Second-order perturbation theory made rigorous: a lower bound on the ²D° energy of Sc¹⁴⁺

In Sc¹⁴⁺, N = 7 electrons move around a fixed nucleus of charge Z = 21. In atomic units their nonrelativistic Hamiltonian is H = Σ h_i + Σ 1/r_ij, with h = −½∇² − Z/r and the second sum over the 21 pairs. We bound E, the lowest energy with total spin S = 1/2, orbital angular momentum L = 2 and odd parity, in the continuum and not just in a basis set. H conserves those and the z components of S and L, so we fix them all. States and levels of H always mean those of this sector. Working is shown rounded, but the final bounds have been verified in interval arithmetic from the exact integrals. Bounds on E are rounded outwards, and the windows between them come from the printed numbers. Some other working uses unrounded values, so its last digits may not match, and a number printed as zero may only be small.

Shells and pairs
The levels of h are −Z²/2n², which is −220.5 for the K shell (1s) and −55.125 for the L shell (2s and 2p). Call everything orthogonal to them external, or X. There h ≥ −Z²/18 = −24.5. The lowest occupation of the shells is K²L⁵, with a one-electron energy of −(13/8)Z² = −716.625. Its only ²D° term comes from the configuration 1s² 2s² 2p³. Call it Φ. Here are the hydrogenic pair states ψ, with the mean number of pairs that Φ has in each. The last column is the squared norm of the part of ψ/r₁₂ in which both electrons are external.
pair | number | ⟨r₁₂⟩ | ⟨1/r₁₂⟩ | both external
1s² ¹S | 1 | 0.1042 | 13.12 | 84.5
1s2s ¹S | 1 | 0.2938 | 4.868 | 16.0
1s2s ³S | 3 | 0.2982 | 3.947 | 0.436
1s2p ¹P° | 3/2 | 0.2433 | 5.457 | 8.33
1s2p ³P° | 9/2 | 0.2563 | 4.740 | 1.93
2s² ¹S | 1 | 0.4031 | 3.158 | 3.72
2s2p ¹P° | 3/2 | 0.3203 | 4.020 | 5.66
2s2p ³P° | 9/2 | 0.4241 | 2.789 | 0.702
2p² ¹S | 0 | 0.3253 | 4.553 | –
2p² ³P | 3/2 | 0.3438 | 3.445 | 1.59
2p² ¹D | 3/2 | 0.3364 | 3.888 | 5.66
The pairs 2s² ¹S and 2p² ¹S have the same symmetry. The element between them is 0.08989 for r₁₂.

The upper bound
Summed over the pairs, the repulsion is 13.12 + 4.868 + 3·3.947 + (3/2)·5.457 + (9/2)·4.740 + 3.158 + (3/2)·4.020 + (9/2)·2.789 + (3/2)·3.445 + (3/2)·3.888 = 92.1, so the hydrogenic state has the energy −624.5. With Z − q in place of Z in its orbitals, it has −(13/8)(Z² − q²) + 4.385(Z − q). That is least at q = 1.35, and gives E ≤ −627.4. Hydrogenic orbitals with the separate charges 20.7 for 1s, 19.3 for 2s and 18 for 2p, made orthogonal in order of n, give E ≤ −629.2.

Floors under the other states
Bazley's inequality says that 1/r₁₂ ≥ Π(Π r₁₂ Π)⁻¹Π for any projector Π on pair states. For each pair we may choose Π according to where the other electrons are, since that commutes with everything that acts on the pair. Take Π to project on the KK, KL or LL pair states, whichever makes the number of K electrons 2. The resulting Hamiltonian conserves the occupation of the shells. With two K electrons, each pair within the K and L shells keeps a repulsion of 1/⟨r₁₂⟩. The exception is 2s² ¹S with 2p² ¹S, whose 2 × 2 matrix has to be inverted. That gives them 2.644 and 3.276, with −0.7305 between them. All other pairs keep nothing.

In K²L⁴X, the K and L electrons must have spin 0 or 1. Of such terms, 1s² 2s² 2p² with 1s² 2p⁴ ³P keeps the least repulsion, 9.600 + 3.403 + 3·3.354 + 4.111 + 3·3.902 + 2.644 + 3.122 + 3·2.358 + 2.909 = 54.6 in 1s² 2s² 2p², likewise 58.9 in 1s² 2p⁴, and −0.4 between them. The lower eigenvalue of that matrix is 54.6. In the same way, each other occupation that occurs in the sector has a floor under its energy.
occupation | one-electron energy ≥ | lowest term | repulsion kept | floor
K²L⁴X | −686.0 | 1s² 2s² 2p² with 1s² 2p⁴ ³P | 54.6 | −631.4
K²L³X² | −655.4 | 1s² 2s² 2p with 1s² 2p³ ²P° | 38.6 | −616.8
KL⁵X | −520.6 | – | 0 | −520.6
KL⁴X² | −490.0 | – | 0 | −490.0
L⁶X | −355.2 | – | 0 | −355.2
L⁵X² | −324.6 | – | 0 | −324.6
Of the remaining occupations that symmetry doesn't rule out, K²L²X³ has the lowest floor, −599.2.
Φ itself keeps a repulsion of 73.6, for an energy of −643.1. So far, then, E ≥ −643.1.

Treating Φ exactly
We needn't give up any repulsion in Φ. Let μ = ⟨Φ|H|Φ⟩ = −624.5, and let R = (H − μ)Φ be the residual. Divide the states orthogonal to Φ into parts, such that H is at least the operator that equals μ + g_c on part c, and let w_c be the squared norm of R in that part. For a state aΦ + Σ χ_c, completing the square in each χ_c gives
⟨H − μ + x⟩ ≥ x|a|² + Σ [2 Re(a⟨χ_c|R⟩) + (x + g_c)|χ_c|²] ≥ [x − Σ w_c/(x + g_c)]|a|².
So E ≥ μ − x whenever every x + g_c is positive and x ≥ Σ w_c/(x + g_c). This is the Feshbach–Schur, or Löwdin, bound. Each gap g_c is a floor less μ.

Since Φ is an eigenstate of Σ h_i, R is just the part of (Σ 1/r_ij)Φ that is orthogonal to Φ. Its weight in K²L³X² is 3.72 + (3/2)·5.66 + (9/2)·0.702 + (3/2)·1.59 + (3/2)·5.66 = 26.3. Its weight in K²L⁴X can be estimated from the spherical mean Y(r) of the potential that an outer electron feels from the others. The external part of Y times its orbital has a squared norm of ⟨Y²⟩ less the part within K and L, which is 574.1 − 512.2 = 61.9 for 2s and 664.4 − 606.9 = 57.5 for 2p. That adds up to 296 over the outer electrons, and with exchange and the other moves it is 248. Its whole squared norm is the variance σ² = 439, and the lowest gap is g = −6.9. Temple's inequality needs a gap g well above zero, and is of no use here. Our inequality with a single part needs x(x − 6.9) = 439, or x = 24.7. But not all of R lies at the lowest floor. With one part for each occupation, x = 20.3:
part | weight w | gap g | w/(x + g)
K²L⁴X | 248 | −6.9 | 18.5
K²L³X² | 26.3 | 7.8 | 0.9
KL⁵X | 40.2 | 103.9 | 0.3
KL⁴X² | 38.5 | 134.5 | 0.2
L⁶X | 1.68 | 269.3 | 0.0
L⁵X² | 84.5 | 299.9 | 0.3

Step 1
We can divide a part further by the hydrogenic shell n of its external electrons, counting the continuum as n = ∞. Beyond shell n, each has h ≥ −Z²/2(n + 1)². At each step we try separating the next shell wherever we can, as far as n = 4 for one external electron and n = 3 for two.

Fixing the angular momentum l of a lone external electron fixes the parity of the others and limits their L, which can rule out their lowest term. In each part of K²L⁴X that isn't yet divided by l, we try separating the l with the most weight among those that would raise the floor.

The Hamiltonian H′ behind the floors discards D = H − H′ ≥ 0, whose mean in Φ is Δ = 92.1 − 73.6 = 18.5. With P = |Φ⟩⟨Φ|, our bound amounts to dropping (1 − P)D(1 − P). If we drop (1 − τP)D(1 − τP) instead, R is multiplied by τ, and Φ loses (1 − τ)²Δ. Writing s = Σ w_c/(x + g_c), the condition becomes x ≥ (1 − τ)²Δ + τ²s, which at the best τ is x ≥ sΔ/(s + Δ).

Of the seven divisions that we try, we list the best two.
try | x falls by
separate n = 3 in K²L⁴X | 2.8
separate l = 0 in K²L⁴X | 0.3
use the discarded repulsion | 7.3
So we use the discarded repulsion. Then x = 13.0, with s = 43.0.

Step 2
Of the seven divisions that we try, we list the best three.
try | x falls by
separate n = 3 in K²L⁴X | 1.4
separate l = 0 in K²L⁴X | 0.2
separate n = 3 in K²L³X² | 0.0
So we separate n = 3 in K²L⁴X. Then x = 11.6, with:
part | weight w | gap g | w/(x + g)
K²L⁴X with n = 3 for X | 84.0 | −6.9 | 17.9
K²L⁴X with n ≥ 4 for X | 164 | 3.8 | 10.6

Step 3
The floors don't need any repulsion in Φ. So where Π would put a pair's electron back in the L shell to make K²L⁵, we can instead project on pairs with that electron in shell n = 3. The largest eigenvalue of r₁₂ is under 13.62/Z with a K partner and 16.81/Z with an L partner, so that shell's floor in K²L⁴X rises by 21(2/13.62 + 4/16.81) = 8.1. But Φ then keeps only its KK repulsion, so Δ grows to 82.5.

Of the eight divisions that we try, we list the best three.
try | x falls by
separate l = 0 in K²L⁴X with n = 3 for X | 0.2
separate n = 4 in K²L⁴X | 0.2
separate n = 3 in K²L³X² | 0.1
let the n = 3 electron of K²L⁴X feel the repulsion | −2.4
We keep a try only if it lowers x by at least 0.2, before rounding. Here none does, so we stop.

The proof
Take x = 11.6. The lowest gap of any state is −6.9, so every x + g_c is positive, and Σ w_c/(x + g_c) = 84.042/4.7263 + 164.11/15.445 + 26.252/19.381 + 40.173/115.51 + 38.532/146.14 + 1.6829/280.89 + 84.488/311.51 = 30.65. With Δ = 18.54, that makes sΔ/(s + Δ) = 11.55 ≤ x. So E ≥ μ − 11.6, with μ ≥ −624.6.

Result
−636.2 ≤ E ≤ −629.2. The window of 7.0 is 7.6% of the hydrogenic state's repulsion, where Bazley's inequality alone left 13.9.